Magnetization steps of spins 1/2 on a 20-site fragment of the triangular lattice

All 20 sites have spin s = 1/2. H = Σ J Sᵢ·Sⱼ over 33 bonds:
J = 1 on the path 5–6–…–9, the path 12–13–…–16, 1–2, 1–5, 2–5, 2–6, 3–4, 3–8, 3–9, 4–9, 6–10, 7–10, 7–11, 8–11, 10–11, 10–13, 10–14, 11–14, 11–15, 12–17, 12–18, 13–18, 15–19, 16–19, 16–20, 17–18, 19–20
Bound the lowest energy E(S) of each total spin. With M the total Sᶻ, which M are provably the ground state's in H − hM?

Bounds on E(S) are rounded outwards (lower ones down, upper ones up), and the largest ε is rounded up. Gaps, steps and percentages come from the printed numbers.

The polarized state has E(10) = 33×0.25 = 8.25. A magnon Σ uᵢS⁻ᵢ lowers this by ε if εuᵢ = Σⱼ J sⱼ(uᵢ − uⱼ). Here Σⱼ J sⱼ is 1 on {1,4,17,20}, 1.5 on {2,3,5,9,12,16,18,19}, 2 on {6,7,8,13,14,15} and 2.5 on {10,11}. The largest ε is the top root of ε⁴ − 7ε³ + (31/2)ε² − (23/2)ε + 5/4, just under 3.4191. Magnons are bosons whose hard cores and SᶻSᶻ repulsion (J > 0) only raise the energy, so E(10 − k) ≥ 8.25 − 3.4191k, and ε is the saturation field.

For S = 2, split H − (9/40)M into solvable pieces, whose minima add up to a lower bound. S(A) sums the spins on the sites A, and a ⊗ b → c gives the sizes of two spins and of their sum. M′ is a piece's own M:
  (11/20) S₆·S(2,5,7,10) is least at 1/2 ⊗ 2 → 3/2: (11/20)×(−3/2) = −33/40; likewise S₈·S(3,7,9,11), S₁₃·S(10,12,14,18) and S₁₅·S(11,14,16,19)
  (1/20) S₁₀·S(7,14) − (3/40)M′ is least at 1/2 ⊗ 1 → 1/2: (1/20)×(−1) − (3/40)×(1/2) = −7/80; likewise S₁₁·S(7,14)
  (31/80) S(1,2,5)² is least at spin 1/2: (31/80)×(3/4) = 93/320; likewise S(3,4,9)², S(12,17,18)² and S(16,19,20)²
  (9/80) S(2,5,6)² is least at spin 1/2: (9/80)×(3/4) = 27/320; likewise S(3,8,9)², S(12,13,18)² and S(15,16,19)²
  (9/40) S(6,7,10)² is least at spin 1/2: (9/40)×(3/4) = 27/160; likewise S(7,8,11)², S(10,13,14)² and S(11,14,15)²
  (1/4) S(7,10,11)² − (3/40)M′ is least at spin 1/2: (1/4)×(3/4) − (3/40)×(1/2) = 3/20; likewise S(10,11,14)²
  (9/40) S(1,6)·S(2,5) − (9/40)M′ is least at 1 ⊗ 1 → 0: (9/40)×(−2) − (9/40)×0 = −9/20; likewise S(3,9)·S(4,8), S(12,18)·S(13,17) and S(15,20)·S(16,19)
Bonds in several pieces get their full J: 31/40 + 9/40 = 1 on 1–2, 2–5; 11/20 + 2×9/40 = 1 on 2–6; 11/20 + 9/20 = 1 on 6–7, 6–10; 1/2 + 9/20 + 1/20 = 1 on 7–10; 2×1/2 = 1 on 10–11 (and bonds equivalent by symmetry). The pieces' fields total 9/40 on 1…6, 8, 9, 12, 13, 15…20; 3×3/40 = 9/40 on 7, 10, 11, 14. Subtract the squares' s(s+1) terms, 153/20. The sum is −4×33/40 − 2×7/80 + 4×93/320 + 4×27/320 + 4×27/160 + 2×3/20 − 4×9/20 − 153/20 = −209/20, so at M = S, E(S) ≥ −209/20 + (9/40)S.

A moment bound minimizes ⟨H⟩ requiring only ⟨O†O⟩ ≥ 0 for spin polynomials O of a given degree, and that S² acts as S(S+1) in the moments used. From degree 2 it also uses two facts about a sector's lowest state: ⟨[H, Sᵢ·Sⱼ×Sₖ]⟩ = 0, and ⟨[O, [H, O]]⟩ ≥ 0 for O = Σ c Sᵢ·Sⱼ. At S = 2 the sizes are 37 (<0.1 s) and 1674 (8 s) moments. Certified bounds on E(S), with the pieces retuned for each S:
S | multiplets | magnons ≥ | pieces ≥ | degree 1 ≥ | degree 2 ≥ | trial ≤
9 | 19 | 4.830 | 4.555 | −4.185 | 4.829 | 4.831
8 | 170 | 1.411 | 1.343 | −6.349 | 1.970 | 2.126
7 | 950 | −2.008 | −1.493 | −8.245 | −0.570 | −0.270
6 | 3705 | −5.427 | −4.025 | −9.881 | −2.786 | −2.557
5 | 10,659 | −8.846 | −6.528 | −11.265 | −4.552 | −4.230
4 | 23,256 | −12.265 | −8.484 | −12.400 | −6.047 | −5.552
3 | 38,760 | −15.684 | −9.536 | −13.281 | −7.312 | −6.760
2 | 48,450 | −19.103 | −10.000 | −13.871 | −8.314 | −7.906
1 | 41,990 | −22.522 | −10.225 | −14.085 | −8.929 | −8.814
0 | 16,796 | −25.941 | −10.250 | −13.993 | −9.056 | −9.003

Relative to the spectrum's width, about 8.25 + 9.003 = 17.253, the worst gaps to the trial energies are 98.2% for magnons (at S = 0), 17% for pieces (at S = 4), 52% for degree 1 (at S = 9) and 3.2% for degree 2 (at S = 3).

M = S is lowest wherever its trial energy − hS is below the lower bound − hS′ of every other spin S′. That proves these steps below saturation:
  M = 0 between h = 0 and −8.929 + 9.003 = 0.074
  M = 1 between h = −8.814 + 9.056 = 0.242 and −8.314 + 8.814 = 0.5
  M = 8 between h = 2.126 + 0.57 = 2.696 and 4.83 − 2.126 = 2.704
  M = 9 between h = 4.831 − 1.97 = 2.861 and 8.25 − 4.831 = 3.419
The widest of these, at 9/10 of the full M, spans 16% of the saturation field. The table leaves M = 2, 3, 4, 5, 6 and 7 undecided.